Thermal correlation of the spin-½ XYZ model on the quartz net at T = 25

The infinite quartz net has sites A, B and C in each cell (x,y,z). The bonds are A–B, A–B(−1,0,0), A–C(−1,0,−1), A–C(0,−1,−1), B–C, B–C(0,−1,0) and their translates, where a bare letter means cell 0. Each site has Pauli matrices X, Y, Z, and H is the sum of XᵢXⱼ + 2 YᵢYⱼ + 3 ZᵢZⱼ over bonds. Bound ⟨Z₁Z₂⟩, where spin 1 is on A and spin 2 is on B, in any equilibrium state at temperature T = 25 that has all of H's symmetries.

Bounds are rounded outwards (lower ones down, upper ones up), unless marked "about". Gaps come from the printed numbers.

In equilibrium no local operator a can lower the free energy, which gives the energy–entropy balance ⟨a†[H,a]⟩/T ≥ ⟨a†a⟩ ln(⟨a†a⟩/⟨aa†⟩). The right side is convex, and so at least its tangent (1 + t)⟨a†a⟩ − c⟨aa†⟩ whenever c ≥ eᵗ.

Number the nearby sites 3 = B(−1,0,0), 4 = C(−1,0,−1), 5 = C(0,−1,−1), 6 = A(1,0,0), 7 = C, 8 = C(0,−1,0). Then [H, X₁] = −4iZ₁Y₂ + 6iY₁Z₂ − 4iZ₁Y₃ + 6iY₁Z₃ − 4iZ₁Y₄ + 6iY₁Z₄ − 4iZ₁Y₅ + 6iY₁Z₅ and [H, Z₁] = −2iY₁X₂ + 4iX₁Y₂ − 2iY₁X₃ + 4iX₁Y₃ − 2iY₁X₄ + 4iX₁Y₄ − 2iY₁X₅ + 4iX₁Y₅, and so on. Symmetry, with complex conjugation, reduces the averages needed below to m₁ = ⟨Z₁Z₂⟩, m₂ = ⟨X₁X₂⟩, m₃ = ⟨Y₁Y₂⟩, m₄ = ⟨Z₂Z₃⟩, m₅ = ⟨Z₂Z₄⟩, m₆ = ⟨Z₂Z₅⟩, m₇ = ⟨Y₂Y₃⟩, m₈ = ⟨Y₂Y₄⟩, m₉ = ⟨Y₂Y₅⟩, m₁₀ = ⟨X₂X₃⟩, m₁₁ = ⟨X₂X₄⟩ and m₁₂ = ⟨X₂X₅⟩. Each inequality is scaled to whole numbers.

For a lower bound:
a = X₁X₂ − Y₁Y₂ has ⟨a†a⟩ = 2 + 2m₁, ⟨aa†⟩ = 2 + 2m₁ and ⟨a†[H,a]⟩ = −72m₁ − 12m₂ − 24m₃ − 24m₄ − 24m₅ − 24m₆, and with t = 0, c = 1 gives −6m₁ − m₂ − 2m₃ − 2m₄ − 2m₅ − 2m₆ ≥ 0.
a = X₂ + X₁ + iY₁Z₂ + iZ₁Y₂ has ⟨a†a⟩ = 4 − 4m₁ + 4m₂ + 4m₃, ⟨aa†⟩ = 4 + 4m₁ + 4m₂ − 4m₃ and ⟨a†[H,a]⟩ = 8 − 80m₁ − 16m₂ − 40m₃ + 24m₄ + 24m₅ + 24m₆ − 16m₇ − 16m₈ − 16m₉ − 8m₁₀ − 8m₁₁ − 8m₁₂, and with t = 1/2, c = 5/3 gives 37 + 355m₁ + m₂ − 535m₃ + 36m₄ + 36m₅ + 36m₆ − 24m₇ − 24m₈ − 24m₉ − 12m₁₀ − 12m₁₁ − 12m₁₂ ≥ 0.
a = X₂ − X₁ − iY₁Z₂ + iZ₁Y₂ has ⟨a†a⟩ = 4 − 4m₁ − 4m₂ − 4m₃, ⟨aa†⟩ = 4 + 4m₁ − 4m₂ + 4m₃ and ⟨a†[H,a]⟩ = 40 − 112m₁ − 64m₂ − 88m₃ + 24m₄ + 24m₅ + 24m₆ + 16m₇ + 16m₈ + 16m₉ + 8m₁₀ + 8m₁₁ + 8m₁₂, and with t = 1, c = 11/4 gives 115 + 363m₁ − 139m₂ + 387m₃ + 24m₄ + 24m₅ + 24m₆ + 16m₇ + 16m₈ + 16m₉ + 8m₁₀ + 8m₁₁ + 8m₁₂ ≥ 0.
a = −iY₂ + X₁Z₂ + iY₁ − Z₁X₂ has ⟨a†a⟩ = 4 − 4m₁ − 4m₂ − 4m₃, ⟨aa†⟩ = 4 + 4m₁ + 4m₂ − 4m₃ and ⟨a†[H,a]⟩ = 32 − 104m₁ − 56m₂ − 80m₃ + 24m₄ + 24m₅ + 24m₆ + 16m₇ + 16m₈ + 16m₉ + 8m₁₀ + 8m₁₁ + 8m₁₂, and with t = 1, c = 11/4 gives 107 + 371m₁ + 419m₂ − 155m₃ + 24m₄ + 24m₅ + 24m₆ + 16m₇ + 16m₈ + 16m₉ + 8m₁₀ + 8m₁₁ + 8m₁₂ ≥ 0.
Added with weights 584, 12, 23, 9, these make 4052 + 12444m₁ + 2m₂ − 82m₃ + 32m₄ + 32m₅ + 32m₆ + 224m₇ + 224m₈ + 224m₉ + 112m₁₀ + 112m₁₁ + 112m₁₂ ≥ 0. As no m exceeds 1 in size, m₁ ≥ −1310/3111, about −0.421.

For an upper bound:
a = X₁X₂ + Y₁Y₂ has ⟨a†a⟩ = 2 − 2m₁, ⟨aa†⟩ = 2 − 2m₁ and ⟨a†[H,a]⟩ = −72m₁ − 12m₂ − 24m₃ + 24m₄ + 24m₅ + 24m₆, and with t = 0, c = 1 gives −6m₁ − m₂ − 2m₃ + 2m₄ + 2m₅ + 2m₆ ≥ 0.
a = −iY₂ + X₁Z₂ − iY₁ + Z₁X₂ has ⟨a†a⟩ = 4 + 4m₁ − 4m₂ + 4m₃, ⟨aa†⟩ = 4 − 4m₁ + 4m₂ + 4m₃ and ⟨a†[H,a]⟩ = −16 − 88m₁ − 8m₂ − 64m₃ − 24m₄ − 24m₅ − 24m₆ − 16m₇ − 16m₈ − 16m₉ + 8m₁₀ + 8m₁₁ + 8m₁₂, and with t = 0, c = 1 gives −2 − 36m₁ + 24m₂ − 8m₃ − 3m₄ − 3m₅ − 3m₆ − 2m₇ − 2m₈ − 2m₉ + m₁₀ + m₁₁ + m₁₂ ≥ 0.
a = −iY₂ − X₁Z₂ + iY₁ + Z₁X₂ has ⟨a†a⟩ = 4 + 4m₁ + 4m₂ − 4m₃, ⟨aa†⟩ = 4 − 4m₁ − 4m₂ − 4m₃ and ⟨a†[H,a]⟩ = −32 − 104m₁ − 56m₂ − 16m₃ − 24m₄ − 24m₅ − 24m₆ + 16m₇ + 16m₈ + 16m₉ − 8m₁₀ − 8m₁₁ − 8m₁₂, and with t = 0, c = 1 gives −4 − 38m₁ − 32m₂ − 2m₃ − 3m₄ − 3m₅ − 3m₆ + 2m₇ + 2m₈ + 2m₉ − m₁₀ − m₁₁ − m₁₂ ≥ 0.
a = X₂ + X₁ − iY₁Z₂ − iZ₁Y₂ has ⟨a†a⟩ = 4 + 4m₁ + 4m₂ − 4m₃, ⟨aa†⟩ = 4 − 4m₁ + 4m₂ + 4m₃ and ⟨a†[H,a]⟩ = −8 − 80m₁ − 32m₂ − 40m₃ − 24m₄ − 24m₅ − 24m₆ + 16m₇ + 16m₈ + 16m₉ − 8m₁₀ − 8m₁₁ − 8m₁₂, and with t = 1/4, c = 9/7 gives −31 − 2335m₁ − 199m₂ + 1495m₃ − 168m₄ − 168m₅ − 168m₆ + 112m₇ + 112m₈ + 112m₉ − 56m₁₀ − 56m₁₁ − 56m₁₂ ≥ 0.
Added with weights 298, 92, 53, 1, these make −427 − 9449m₁ + 15m₂ + 57m₃ − 7m₄ − 7m₅ − 7m₆ + 34m₇ + 34m₈ + 34m₉ − 17m₁₀ − 17m₁₁ − 17m₁₂ ≥ 0. As no m exceeds 1 in size, m₁ ≤ −181/9449, about −0.019.

Imposing this for every a on k connected sites, at 12 equally spaced t up to ±0.6875, with stationarity and positive density matrices on k + 1 sites, is a semidefinite program. Gaps are relative to the size of a 14-site cluster's uncertified −0.12.
k | shapes of k sites | unknown averages | m₁ ≥ | m₁ ≤ | gap | time
1 | 1 | 3 | −1.000 | 0.184 | 987% | 0.1 s
2 | 1 | 12 | −0.347 | −0.048 | 249% | 0.2 s
3 | 3 | 159 | −0.236 | −0.069 | 139% | 6 s

At k = 3, the range is [−1.000, 1.000] without the balance inequalities, [−0.971, −0.068] with only the negative t, [−0.237, −0.065] with only the positive t, and [−0.247, −0.068] with four t up to ±0.5625. Leaving out stationarity gives [−0.239, −0.069]. At other temperatures, with the t spaced to suit, it is [−0.035, −0.026] at T = 100, [−0.084, −0.046] at T = 50, [−0.701, −0.074] at T = 25/2 and [−0.977, −0.052] at T = 25/4.